Sturmian bounds for LiHe₂H₄¹⁰⁺ as a piece of the face-centred cubic lattice

Nuclei 1–7, of charges 1, 1, 1, 2, 3, 2, 1, are fixed at (0,0,0), (0,1,1), (0,2,2), (1,0,1), (1,1,2), (1,2,1) and (2,1,1), in units of 0.5/√2. An electron in ℝ³, at distances r₁, …, r₇ from them, has H = −½Δ − 1/r₁ − 1/r₂ − 1/r₃ − 2/r₄ − 3/r₅ − 2/r₆ − 1/r₇ in atomic units. We enclose its ground energy E.

Bounds are rounded outwards (lower ones down, upper ones up), and the ratios Mv/v up for E's lower bound and down for its upper one. Gaps and percentages of −E come from the printed bounds.

The point group is C₁, and no two sites are equivalent. The table gives the distances Rᵢⱼ, the potential of the other charges Zⱼ, and ⟨H⟩ (rounded up) in each nucleus's own 1s orbital. Distances, overlaps and matrices are shown rounded, but used unrounded.
site | to 1 | to 2 | to 3 | to 4 | to 5 | to 6 | to 7 | Σ Zⱼ/Rᵢⱼ | 1s energy
1 | 0 | 0.5 | 1 | 0.5 | 0.866 | 0.866 | 0.866 | 13.9 | −8.55
2 | 0.5 | 0 | 0.5 | 0.5 | 0.5 | 0.5 | 0.707 | 19.4 | −9.39
3 | 1 | 0.5 | 0 | 0.866 | 0.5 | 0.5 | 0.866 | 16.5 | −8.92
4 | 0.5 | 0.5 | 0.866 | 0 | 0.5 | 0.707 | 0.5 | 16.0 | −14.2
5 | 0.866 | 0.5 | 0.5 | 0.5 | 0 | 0.5 | 0.5 | 15.2 | −17.8
6 | 0.866 | 0.5 | 0.5 | 0.707 | 0.5 | 0 | 0.5 | 16.0 | −14.2
7 | 0.866 | 0.707 | 0.866 | 0.5 | 0.5 | 0.5 | 0 | 17.7 | −9.14
Site 5 gives E ≤ −17.8, and merging all 11 units of charge gives E ≥ −60.5.

In the inner product of −½Δ + k²/2, k/rᵢ = Σₙ Pᵢₙ/n, where Pᵢₙ projects on the n² Sturmians of shell n about site i (hydrogen orbitals, all with exponent k). So H ≥ −k²/2 exactly when K = Σ ZᵢPᵢₙ/n is at most k (Birman–Schwinger). Past shell N, replacing 1/n by 1/(N+1) raises K and gives a lower bound on E, while replacing it by 0 gives an upper bound. As Σₙ Pᵢₙ = 1, either leaves a finite matrix.

For N = 1, K ≤ 5.5 + ½Σ ZᵢPᵢ₁, and that sum's nonzero eigenvalues are those of Mᵢⱼ = S(Rᵢⱼ)Zⱼ, with the overlap S(R) = (1+kR)e^(−kR). For a positive v, the top one lies between the least and greatest (Mv)ᵢ/vᵢ (Collatz–Wielandt). At k = 7.2, S(0.5) = 0.126, S(0.707) = 0.037, S(0.866) = 0.014 and S(1) = 0.0061. Here are M and a v:
M | 1 | 2 | 3 | 4 | 5 | 6 | 7 | v | Mv/v
1 | 1 | 0.126 | 0.006 | 0.251 | 0.043 | 0.028 | 0.014 | 1 | 2.387
2 | 0.126 | 1 | 0.126 | 0.251 | 0.377 | 0.251 | 0.037 | 2 | 3.112
3 | 0.006 | 0.126 | 1 | 0.028 | 0.377 | 0.251 | 0.014 | 2 | 2.694
4 | 0.126 | 0.126 | 0.014 | 2 | 0.377 | 0.075 | 0.126 | 3 | 3.048
5 | 0.014 | 0.126 | 0.126 | 0.251 | 3 | 0.251 | 0.126 | 6 | 3.380
6 | 0.014 | 0.126 | 0.126 | 0.075 | 0.377 | 2 | 0.126 | 3 | 3.086
7 | 0.014 | 0.037 | 0.014 | 0.251 | 0.377 | 0.251 | 1 | 2 | 2.945
So K ≤ 5.5 + 3.380/2 ≤ 7.2, and E ≥ −25.92.
For the upper bound, K ≥ Σ ZᵢPᵢ₁. At k = 4.5, S(0.5) = 0.343, S(0.707) = 0.174, S(0.866) = 0.099 and S(1) = 0.061. Here are M and a v:
M | 1 | 2 | 3 | 4 | 5 | 6 | 7 | v | Mv/v
1 | 1 | 0.343 | 0.061 | 0.685 | 0.298 | 0.199 | 0.099 | 3 | 5.042
2 | 0.343 | 1 | 0.343 | 0.685 | 1.028 | 0.685 | 0.174 | 6 | 4.941
3 | 0.061 | 0.343 | 1 | 0.199 | 1.028 | 0.685 | 0.099 | 5 | 4.859
4 | 0.343 | 0.343 | 0.099 | 2 | 1.028 | 0.347 | 0.343 | 7 | 4.620
5 | 0.099 | 0.343 | 0.343 | 0.685 | 3 | 0.685 | 0.343 | 10 | 4.571
6 | 0.099 | 0.343 | 0.343 | 0.347 | 1.028 | 2 | 0.343 | 7 | 4.689
7 | 0.099 | 0.174 | 0.099 | 0.685 | 1.028 | 0.685 | 1 | 6 | 4.617
So K reaches 4.571 ≥ 4.5, and E ≤ −10.125.

More shells, with k tuned, give these bounds in interval arithmetic.
N | functions | tail 11/(N+1) | lower | upper | gap/(−E) | time
1 | 7 | 11/2 | −25.6 | −10.4 | 76% | 0.1 s
2 | 35 | 11/3 | −20.9 | −16.5 | 22% | 70 ms
3 | 98 | 11/4 | −20.28 | −19.28 | 5.0% | 90 ms
4 | 210 | 11/5 | −20.16 | −19.82 | 1.7% | 0.2 s
6 | 637 | 11/7 | −20.091 | −19.999 | 0.46% | 0.6 s
8 | 1428 | 11/9 | −20.073 | −20.028 | 0.22% | 3.3 s
9 | 1995 | 11/10 | −20.069 | −20.035 | 0.17% | 7.4 s
From N = 6 to 9 the gap falls like N^−2.5. The upper bound passes site 5's −17.8 by N = 3. An uncertified Ritz calculation in 364 Gaussians gives −20.056.

A cut only misprices the weight beyond it. Here, uncertified, are the N = 9 trial state's weights ⟨Pᵢₙ⟩ in percent, the Gaussians' ⟨1/rᵢ⟩ = −∂E/∂Zᵢ, and the same derivative of the N = 2 lower bound.
site | n=1 | 2 | 3 | 4 | 5 | n>5 | ⟨1/rᵢ⟩ | at N=2
1 | 2.8 | 17.0 | 36.7 | 28.6 | 8.0 | 6.9 | 1.41 | 1.71
2 | 21.8 | 48.3 | 25.0 | 2.0 | 1.2 | 1.7 | 2.35 | 2.40
3 | 10.5 | 37.6 | 38.3 | 9.6 | 1.9 | 2.1 | 1.91 | 2.09
4 | 22.2 | 41.7 | 28.2 | 4.8 | 1.4 | 1.7 | 2.30 | 2.45
5 | 56.3 | 35.8 | 7.0 | 0.3 | 0.2 | 0.4 | 3.27 | 3.83
6 | 23.8 | 43.7 | 26.3 | 3.2 | 1.3 | 1.7 | 2.37 | 2.53
7 | 15.6 | 45.1 | 32.4 | 3.8 | 1.4 | 1.7 | 2.14 | 2.26
So ⟨−½Δ⟩ ≈ −20.06 + 1.41 + 2.35 + 1.91 + 2×2.30 + 3×3.27 + 2×2.37 + 2.14 ≈ 6.9. Cutting only some sites from 6 shells to 2 drops the lower bound from −20.10 to −20.31 for {1} (1.0% of −E), −20.19 for {4} (0.45%), −20.18 for {6} (0.40%), −20.17 for {3} (0.35%), −20.14 for {7} (0.20%), −20.13 for {2} (0.15%) and −20.12 for {5} (0.10%).